The kinetic energy of H₂AlNH₂ from energy bounds alone

H₂AlNH₂ has the twofold axis z pointing from Al to N, and its two ends twisted by τ from the planar (yz) form. It has Al–H = 1.58 Å, Al–N = 1.78 Å, N–H′ = 1.02 Å, ∠HAlN = 118°, ∠H′NAl = 125° and τ = 0°. Ĥ is the Coulomb Hamiltonian of 8 electrons (16 more are frozen) in 9 orbitals: 6a₁² 7a₁² 3b₂² 2b₁² of Hartree–Fock (RHF) in cc-pVDZ, and the lowest 5 of the 6 virtual combinations closest to the STO-3G space. Its rounded integrals define a finite-basis problem, not the continuum one. Energies are in mEh, with totals counted from E(RHF) = −298.716 Eh. The Fock levels are 6a₁ −595 (45% on N), 7a₁ −480 (44% on H), 3b₂ −422 (71% on H), 2b₁ −394 (92% on N), 3b₁ 238 (92% on Al), 8a₁ 365 (54% on Al), 9a₁ 516 (53% on Al), 4b₂ 528 (50% on Al) and 10a₁ 662. Percentages are uncertified weights of orbitals on sets of like atoms and, below, of vectors in excitations i → a of the RHF determinant (only the largest are listed).

ψ is the lowest of 1436 ¹A₁ states (in C₂v), and A is the kinetic energy, ½Σp² over the 8 active electrons (in Eh). Operators are projected on these states. Enclose ⟨A⟩ in ψ from the concavity of the lowest energy of Ĥ + λA, using a sharp floor under the second level and these trial states, found anew at each λ in fixed orbitals: configuration interaction truncated by excitation rank. Bounds are rounded outwards. Widths are taken from the printed bounds; other table entries, intermediate steps and diagnostics use unrounded values.

As exceptions, the worked example's bounds on ⟨A⟩, its δ, each λ* and ratios quoted in the text come from the printed numbers. The Ritz bound U is rounded up, and Temple's L down.

Shell by shell, RHF gives 2×1.293 (6a₁) + 2×1.021 (7a₁) + 2×0.681 (3b₂) + 2×1.397 (2b₁) ≈ 8.8. A's spectrum lies between A₋ = 7.4 and A₊ = 18.7. With ψ as a trial state, the lowest ¹A₁ level of Ĥ + λ(A − 8.8) obeys E₀(λ) ≤ E₀(0) + λ(⟨A⟩ − 8.8). So ⟨A⟩ is enclosed by a Ritz bound U ≥ E₀(0) and Temple's L = E − σ²/(β − E) ≤ E₀(±λ), where E and σ are a trial state's mean energy and spread. β is the second level (at λ = 0, 88% 2b₁ → 3b₁) rounded down, and is proved by an untimed Cholesky factorization after lifting the lowest state. λ is in mEh per Eh.

CISDT (298 functions) has U = −35.62. At λ = 50, L = −38.462 − 36.450²/(344 + 38.462) ≈ −41.94, so ⟨A⟩ ≥ 8.8 + (−41.94 + 35.62)/50 ≈ 8.67. At λ = −50, L = −40.749 − 40.226²/(275 + 40.749) ≈ −45.88, so ⟨A⟩ ≤ 8.8 + (−35.62 + 45.88)/50 ≈ 9.01.
λ | E | σ | β | L | ⟨A⟩
−200 | −122.55 | 45.5 | 89 | −132.35 | ≤ 9.29
−100 | −55.42 | 41.3 | 227 | −61.45 | ≤ 9.06
−50 | −40.75 | 40.2 | 275 | −45.88 | ≤ 9.01
−20 | −36.64 | 39.4 | 299 | −41.27 | ≤ 9.09
−10 | −35.97 | 39.0 | 307 | −40.42 | ≤ 9.28
0 | −35.63 | 38.7 | 314 | −39.91 | –
10 | −35.60 | 38.3 | 320 | −39.73 | ≥ 8.38
20 | −35.88 | 37.9 | 327 | −39.84 | ≥ 8.58
50 | −38.46 | 36.5 | 344 | −41.94 | ≥ 8.67
100 | −48.00 | 33.8 | 367 | −50.75 | ≥ 8.64
200 | −83.35 | 28.7 | 397 | −85.08 | ≥ 8.55

Summed over excited states, the uncertified curvature −E₀″(0) is χ = 2×0.244²/350 (88% 2b₁ → 3b₁) + 2×0.443²/562 (82% 7a₁ → 8a₁) + 2×0.377²/706 (47% 7a₁ → 9a₁) + 2×0.528²/921 (38% 6a₁ → 10a₁) + … ≈ 0.00317. If the uncertainty δ = U − L(0) = 4.29 and χ stayed constant, ±λ would give a width of 2δ/λ + χλ, which is least, 0.33, at λ* = √(8.58/0.00317) ≈ 52. Of the actual 0.34, rounding aside, about 48% comes from curvature, 45% from the errors of L and the rest from the error of U. Upper bounds E cannot replace L: doing so at λ = ±0.5 would claim [8.8174, 8.8190], and miss the true 8.8204.

For each trial space, trying round λ in a range set by λ*, the excitation gap and A's spread, and with the width in units of 0.0351, the distance from RHF's 8.7853 to the uncertified true 8.8204:
trial | dimension | ms each | δ | λ* | best λ tried | lower | upper | width
RHF | 1 | <0.1 | 150 | 310 | 200, −100 | 7.5 | 11.6 | 120
CISD | 78 | 1 | 8.3 | 72 | 100, −50 | 8.60 | 9.15 | 16
CISDT | 298 | 7 | 4.3 | 52 | ±50 | 8.67 | 9.01 | 9.7
CISDTQ | 751 | 67 | 0.14 | 9.4 | ±10 | 8.792 | 8.853 | 1.7
CISDTQ5 | 1163 | 250 | 0.027 | 4.1 | ±5 | 8.807 | 8.834 | 0.77
CISDTQ56 | 1380 | 460 | 0.00038 | 0.49 | ±0.5 | 8.8188 | 8.8220 | 0.091

From CISDT to CISDTQ56, δ shrinks 11000-fold and the width 110-fold. The RHF value, 8.78528, is first excluded by CISDTQ, and CISDTQ56 proves that correlation in this space raises ⟨A⟩ by 0.0335 to 0.0368 Eh. Of the uncertified shift, 0.0351, changes of occupation (chiefly 6a₁ −0.013, 7a₁ −0.016, 3b₂ −0.017, 3b₁ +0.013 and 8a₁ +0.023) supply 0.0571. The other −0.0220 is off-diagonal, A_pq times the density matrix, with its largest terms from 2b₁–3b₁ (2×0.339×(−0.0542) ≈ −0.037) and 7a₁–8a₁ (2×0.393×0.0125 ≈ 0.0098).

Varying Al–N, with new orbitals but λ kept near its best value above, CISDTQ56 gives:
Al–N | RHF value | β − U | δ | λ | lower | upper
1.50 Å | 9.463 | 431 | 0.00014 | ±0.2 | 9.4902 | 9.4924
1.78 Å | 8.785 | 350 | 0.00038 | ±0.5 | 8.8188 | 8.8220
2.10 Å | 8.436 | 277 | 0.0014 | ±1 | 8.4725 | 8.4784

So ⟨A⟩ falls at each step from 1.50 Å to 2.10 Å.